Density-matrix bounds for HOCHS as it twists about C–O, (8e, 7o)

The model geometry is planar Cs, with these bond lengths in Å: C–S 1.62; C–O 1.32; C–H1 1.09; O–H2 0.97. Angles: S–C–O 126°, H1–C–O 110°, H2–O–C 108°. Dihedral: S–C–O–H2 0°. From there the two halves turn rigidly about C–O, until the dihedral S–C–O–H2 is θ = 0°, 30°, 60°, 90°, 120°, 150° and 180°. At each point H is the Coulomb Hamiltonian of 8 electrons in the 7 natural orbitals of a singlet CASSCF/cc-pVDZ solution, with 12 inner orbitals kept full. This finite model is defined by its integrals in double precision, and its lower bounds say nothing about the continuum.

Orbitals at 0° (main atomic weights):
1: π(C–S); S 3p 66%, C 2p 33%
2: σ(C–H1); H1 1s 36%, C 2p 31%, C 2s 21%
3: σ(C–O); O 2p 54%, C 2p 33%
4: mixed π; O 2p 86%
5: π*(C–S, C–O); C 2p 54%, S 3p 22%, non-valence 13%
6: σ*(C–O); C 2p 29%, C 2s 27%, O 2p 23%
7: σ*(C–H1); H1 1s 50%, C 2p 34%

E(θ) is H's lowest singlet eigenvalue, in millihartree (mEh) from −511.416 hartree. The correlation energy will mean its depth below the restricted Hartree–Fock solution of H that is reached from Φ, the closed-shell determinant of these orbitals with most weight in that state. How do the lower bounds hold up along this path, and do MP2 or coupled cluster fall below them?

Energy bounds are rounded outwards (lower ones down, upper ones up), and MP2, CCSD and CCSD(T) energies towards E. The bounds' gaps, and the percentages that follow, come from the printed numbers.

⟨H⟩ is linear in the one- and two-electron density matrices (the moments), so its minimum under conditions that every state obeys is a lower bound, here certified in interval arithmetic. The minimizing moments are called the optimum. With annihilators a, occupations n = a†a and their total N, ⟨B†B⟩ ≥ 0 for any linear combination B of monomials aa (D), a†a† (Q) or a†a (G). For aaa (T1) or a†aa (T2), the three-electron terms cancel in ⟨B†B + BB†⟩ ≥ 0. The moments are spin-invariant, and obey the sum rules ⟨X(N − 8)⟩ = ⟨XS_z⟩ = 0 for X = 1 or a†a.

Full CI gives the trial state Ψ, which is numerically exact, so the gaps below are the lower bounds' own slack.
θ | natural occupations | weight of Φ | correlation energy | E ≤
0° | 1.99 1.98 1.98 1.97 0.04 0.02 0.02 | 0.96 | 75.9 | −77.224
30° | 1.98 1.98 1.98 1.97 0.05 0.02 0.02 | 0.96 | 74.1 | −69.646
60° | 1.99 1.98 1.98 1.93 0.08 0.02 0.02 | 0.94 | 72.5 | −55.586
90° | 2.00 1.98 1.98 1.91 0.09 0.02 0.02 | 0.94 | 72.0 | −48.103
120° | 1.99 1.98 1.98 1.93 0.08 0.02 0.02 | 0.94 | 72.9 | −52.568
150° | 1.99 1.98 1.98 1.95 0.07 0.02 0.02 | 0.95 | 74.4 | −61.521
180° | 1.98 1.98 1.98 1.97 0.05 0.02 0.02 | 0.95 | 75.5 | −65.752

Lower bounds, with each gap as a share of the correlation energy:
θ | DQ | DQG | DQG+T1 | DQG+T1+T2
0° | −276.3 (262%) | −81.87 (6.1%) | −78.746 (2.0%) | −77.446 (0.29%)
30° | −260.4 (257%) | −74.74 (6.9%) | −71.273 (2.2%) | −69.856 (0.28%)
60° | −216.5 (222%) | −60.66 (7.0%) | −56.997 (1.9%) | −55.731 (0.20%)
90° | −192.7 (201%) | −52.91 (6.7%) | −49.280 (1.6%) | −48.214 (0.15%)
120° | −212.7 (220%) | −57.66 (7.0%) | −53.967 (1.9%) | −52.710 (0.19%)
150° | −243.3 (244%) | −66.84 (7.1%) | −63.168 (2.2%) | −61.714 (0.26%)
180° | −259.6 (257%) | −70.99 (6.9%) | −67.474 (2.3%) | −65.972 (0.29%)
mean seconds | 0.4 | 0.6 | 1.2 | 8.8

Next is the DQG optimum, uncertified. An eigenvalue is the least value of a condition's mean square over B with coefficients of norm 1 (– if above −10⁻⁵).
θ | DQG gap | largest difference from Ψ's occupations | T1 eigenvalue | T2 eigenvalue | gap closed by T1
0° | 4.646 | 0.0046 | −0.0030 | −0.0043 | 67%
30° | 5.094 | 0.0058 | −0.0033 | −0.0048 | 68%
60° | 5.074 | 0.0061 | −0.0034 | −0.0051 | 72%
90° | 4.807 | 0.0058 | −0.0032 | −0.0049 | 76%
120° | 5.092 | 0.0062 | −0.0031 | −0.0051 | 73%
150° | 5.319 | 0.0067 | −0.0031 | −0.0052 | 69%
180° | 5.238 | 0.0063 | −0.0031 | −0.0049 | 67%

At 0°, Ψ has the leading weights |2222000⟩ 0.961, |2211110⟩ 0.0084, |2220200⟩ 0.0075 (digits are occupations of that point's natural orbitals, in order). The DQG optimum violates T2, for example on orbitals 2 [σ(C–H1)], 3 [σ(C–O)] and 7 [σ*(C–H1)]. Take B₁ = a†₂↓a₇↑a₃↑ and B₂ = a†₂↓a₇↑a₂↑ (braces are anticommutators).
rounded mean of | Ψ | DQG
{B₁†, B₁} = (1−n₂↓)n₃↑n₇↑ + n₂↓(1−n₃↑)(1−n₇↑) = n₂↓ − n₂↓n₃↑ − n₂↓n₇↑ + n₃↑n₇↑ | 0.0139 | 0.0115
{B₂†, B₂} = n₂↑(1−n₂↓)n₇↑ + (1−n₂↑)n₂↓(1−n₇↑) | 0.0025 | 0.0012
{B₁†, B₂} = [(1−n₂↓)n₇↑ − n₂↓(1−n₇↑)]a†₃↑a₂↑ = −(n₂↓ − n₇↑)a†₃↑a₂↑ | 0.0053 | 0.0048
In the last column the cross term's size exceeds the Cauchy–Schwarz limit √(0.0115×0.0012) = 0.0037. For B = B₁ − 2B₂, ⟨B†B + BB†⟩ = 0.0115 + 4×0.0012 − 4×0.0048 = −0.0029, against 0.0027 in Ψ. Alone, this 2×2 block gives E ≥ −81.77, closing 2.2% of the gap.

That optimum also violates T1, for example on orbitals 3 [σ(C–O)], 6 [σ*(C–O)] and 7 [σ*(C–H1)]. Take B₁ = a₇↓a₇↑a₃↑ and B₂ = a₇↓a₆↑a₃↑.
rounded mean of | Ψ | DQG
{B₁†, B₁} = n₃↑n₇↑n₇↓ + (1−n₃↑)(1−n₇↑)(1−n₇↓) = 1 − n₃↑ − n₇↑ − n₇↓ + n₃↑n₇↑ + n₃↑n₇↓ + n₇↑n₇↓ | 0.0142 | 0.0119
{B₂†, B₂} = n₃↑n₆↑n₇↓ + (1−n₃↑)(1−n₆↑)(1−n₇↓) | 0.0020 | 0.0001
{B₁†, B₂} = [n₃↑n₇↓ − (1−n₃↑)(1−n₇↓)]a†₇↑a₆↑ = −(1 − n₃↑ − n₇↓)a†₇↑a₆↑ | 0.0047 | 0.0043
In the last column the cross term's size exceeds the Cauchy–Schwarz limit √(0.0119×0.0001) = 0.0011. For B = B₁ − 2B₂, ⟨B†B + BB†⟩ = 0.0119 + 4×0.0001 − 4×0.0043 = −0.0049, against 0.0034 in Ψ. Alone, this 2×2 block gives E ≥ −81.78, closing 1.9% of the gap.

At 90°, Ψ has the leading weights |2222000⟩ 0.936, |2220200⟩ 0.040, |2112011⟩ 0.0062. The DQG optimum violates T1, for example on orbitals 3 [σ(C–O, C–H1)] and 6, 7 [σ*(C–O, C–H1)]. For B = a₇↑a₆↑a₃↑, {B†, B} = n₃↑n₆↑n₇↑ + (1−n₃↑)(1−n₆↑)(1−n₇↑) = 1 − n₃↑ − n₆↑ − n₇↑ + n₃↑n₆↑ + n₃↑n₇↑ + n₆↑n₇↑ has the mean 0.0003 in Ψ, but −0.0011 in that optimum. Alone, this inequality, the better of two tried, gives E ≥ −52.82, closing 1.9% of the gap.

At 150°, where the DQG gap is largest in mEh, Ψ has the leading weights |2222000⟩ 0.947, |2220200⟩ 0.024, |1212110⟩ 0.0044. The DQG optimum violates T2, for example on orbitals 2, 3 [σ(C–O, C–H1)], 5 [π*(C–S, C–O)], 6 [σ*(C–O, C–H1)] and 7 [σ*(C–H1)]. Take B₁ = a†₂↓a₇↑a₅↑, B₂ = a†₅↓a₇↑a₂↑ and B₃ = a†₅↓a₆↑a₃↑, with {B₁†, B₃} = 0.
rounded mean of | Ψ | DQG
{B₁†, B₁} = (1−n₂↓)n₅↑n₇↑ + n₂↓(1−n₅↑)(1−n₇↑) = n₂↓ − n₂↓n₅↑ − n₂↓n₇↑ + n₅↑n₇↑ | 0.9555 | 0.9540
{B₂†, B₂} = n₂↑(1−n₅↓)n₇↑ + (1−n₂↑)n₅↓(1−n₇↑) | 0.0059 | 0.0071
{B₃†, B₃} = n₃↑(1−n₅↓)n₆↑ + (1−n₃↑)n₅↓(1−n₆↑) | 0.0047 | 0.0024
{B₁†, B₂} = −[n₇↑ + (1−n₇↑)]a†₅↑a†₅↓a₂↓a₂↑ = −a†₅↑a†₅↓a₂↓a₂↑ | 0.0215 | 0.0476
{B₂†, B₃} = [(1−n₅↓) + n₅↓]a†₂↑a†₇↑a₆↑a₃↑ = a†₂↑a†₇↑a₆↑a₃↑ | −0.0044 | −0.0044
For B = B₁ − 12B₂ − 16B₃, the last column gives ⟨B†B + BB†⟩ = 0.9540 + 144×0.0071 + 256×0.0024 − 24×0.0476 − 384×0.0044 = −0.2412, against 0.8027 in Ψ. Alone, this 3×3 block gives E ≥ −66.72, closing 2.3% of the gap.

That optimum also violates T1, for example on orbitals 3 [σ(C–O, C–H1)], 6 [σ*(C–O, C–H1)] and 7 [σ*(C–H1)]. For B = a₇↑a₆↑a₃↑, {B†, B} = n₃↑n₆↑n₇↑ + (1−n₃↑)(1−n₆↑)(1−n₇↑) = 1 − n₃↑ − n₆↑ − n₇↑ + n₃↑n₆↑ + n₃↑n₇↑ + n₆↑n₇↑ has the mean 0.0002 in Ψ, but −0.0009 in that optimum. Alone, this inequality gives E ≥ −66.78, closing 1.1% of the gap.

MP2, CCSD (iterated from the CISD amplitudes) and CCSD(T) are floating-point values for the same H, on the restricted Hartree–Fock solution that Φ relaxes to.
θ | HOMO–LUMO gap (hartree) | MP2 | CCSD | CCSD(T)
0° | 0.69 | −61.9 | −76.10 | −77.01
30° | 0.59 | −52.5 | −68.32 | −69.41
60° | 0.52 | −34.3 | −54.68 | −55.390
90° | 0.51 | −25.7 | −47.44 | −47.949
120° | 0.52 | −31.0 | −51.67 | −52.370
150° | 0.53 | −42.1 | −60.19 | −61.27
180° | 0.58 | −48.4 | −64.30 | −65.49
All the values shown lie above the upper bounds, and so above E.

One point's lower bound and another's upper bound enclose E(90°) − E(0°), which the trial energies put at 29.121.
conditions | at least | at most | width over that
DQG | −52.91 − (−77.224) = 24.314 | −48.103 − (−81.87) = 33.767 | 32%
DQG+T1 | −49.280 − (−77.224) = 27.944 | −48.103 − (−78.746) = 30.643 | 9.3%
DQG+T1+T2 | −48.214 − (−77.224) = 29.01 | −48.103 − (−77.446) = 29.343 | 1.1%
DQG proves that 0° is the lowest of these points in this orbital space, whereas DQ cannot rule out 30°, 60°, 90°, 120°, 150° or 180°.